Local energies of the chain with the chiral three-spin term XXZ in a field

Each site n ∈ ℤ has a spin ½, with Pauli matrices Xₙ, Yₙ, Zₙ, and

H = Σₙ [XₙXₙ₊₁Zₙ₊₂ − 0.5 Zₙ].

Bound the ground-state energy per site, e, by Barta's inequality with Jastrow functions.

Bounds are rounded outwards (lower ones down, upper ones up). Gaps come from the printed bounds.

No pattern of turns by π about z, repeating every one or two sites, makes all off-diagonal elements negative. So replace each by minus its size, which gives an energy e′ ≤ e. The gaps below include e − e′. The ground state is then nonnegative, so for any ψ > 0, e′ is an average of the local energy Hψ/ψ per site over configurations, and at least its minimum.

For ψ = 1 the local energy is −1.5 on the repeated pattern ↑, −0.5 on ↓, −1 on ↑↓, −7/6 on ↑↑↓ and −1.25 on ↑↑↑↓, and a search of all patterns finds nothing lower than −1.5.

For ψ = Πₙ u^((1/2) Zₙ), lowering Zₙ and lowering Zₙ₊₁ multiplies ψ by u⁻²; lowering Zₙ and raising Zₙ₊₁, by 1.

pattern | local energy | at u = 5/4
↑ | −0.5 − u⁻² | −1.1400
↓ | 0.5 − u² | −1.0625
↑↓ | −1 | −1.0000
↑↑↓ | −5/6 − (1/3)u⁻² | −1.0467
↑↑↑↓ | −0.75 − 0.5u⁻² | −1.0700

Each piece of the local energy depends on at most three consecutive spins, so a configuration is a path through overlapping words, and the lowest is a cycle. The table shows a few, including the lowest from a search of them all, the pattern ↑, so e ≥ −1.14. In units of 1/400, the pieces that depend on a word's last spin and on none later add up to −456 on ↑↑↑, −56 on ↑↑↓, −600 on ↑↓↑, −200 on ↑↓↓, −600 on ↓↑↑, −200 on ↓↑↓, −825 on ↓↓↑, −425 on ↓↓↓. With V equal to 0 on ↑↑, −288 on ↑↓, −144 on ↓↑, −513 on ↓↓, adding V(word without its first spin) − V(word without its last) brings each to −456 or more.

A matrix-product state of bond dimension 32 gives e ≤ −0.7960. Each row below optimizes one factor for every product of z components of its type. The factors printed above were simplified, so a row of the same type can do better. A gap is the distance to −0.7960 as a fraction of |e| ≈ 0.7960.

products | factors | e ≥ | gap | some lowest patterns | time
one site | 1 | −1.119 | 41% | ↑, ↓ | 0.01 s
pairs, distance ≤ 1 | 2 | −1.078 | 35% | ↑, ↑↓, ↑↓↓ | 0.01 s
pairs, distance ≤ 2 | 3 | −1.076 | 35% | ↑, ↑↓↓, ↑↑↓↓ | 0.01 s
pairs, distance ≤ 3 | 4 | −1.072 | 35% | ↑, ↑↓↓, ↑↓↑↓↓ | 0.02 s
pairs, distance ≤ 4 | 5 | −1.072 | 35% | ↑, ↑↓↓, ↑↓↑↓↓ | 0.02 s
pairs, distance ≤ 5 | 6 | −1.072 | 35% | ↑, ↑↑↑↓↓, ↑↑↑↓↓↓ | 0.06 s
pairs, distance ≤ 6 | 7 | −1.072 | 35% | ↑, ↑↑↑↓↓, ↑↑↑↓↓↓ | 0.2 s
degree ≤ 4, distance ≤ 4 | 15 | −1.065 | 34% | ↑, ↑↑↓, ↑↓↓ | 0.1 s
degree ≤ 4, distance ≤ 5 | 26 | −1.065 | 34% | ↑, ↑↓, ↑↑↓ | 0.3 s

So local energies and that state give −1.065 ≤ e ≤ −0.7960. The lower bound comes from the optimized factors of the row “degree ≤ 4, distance ≤ 5”, by a separate certificate that is not printed. For comparison, locally translation-invariant density matrices on seven spins give e ≥ −0.7978 (0.6 s), a gap of 0.0018, which is 149 times narrower than the 0.2690 of local energies. Altogether, with those density matrices, −0.7978 ≤ e ≤ −0.7960.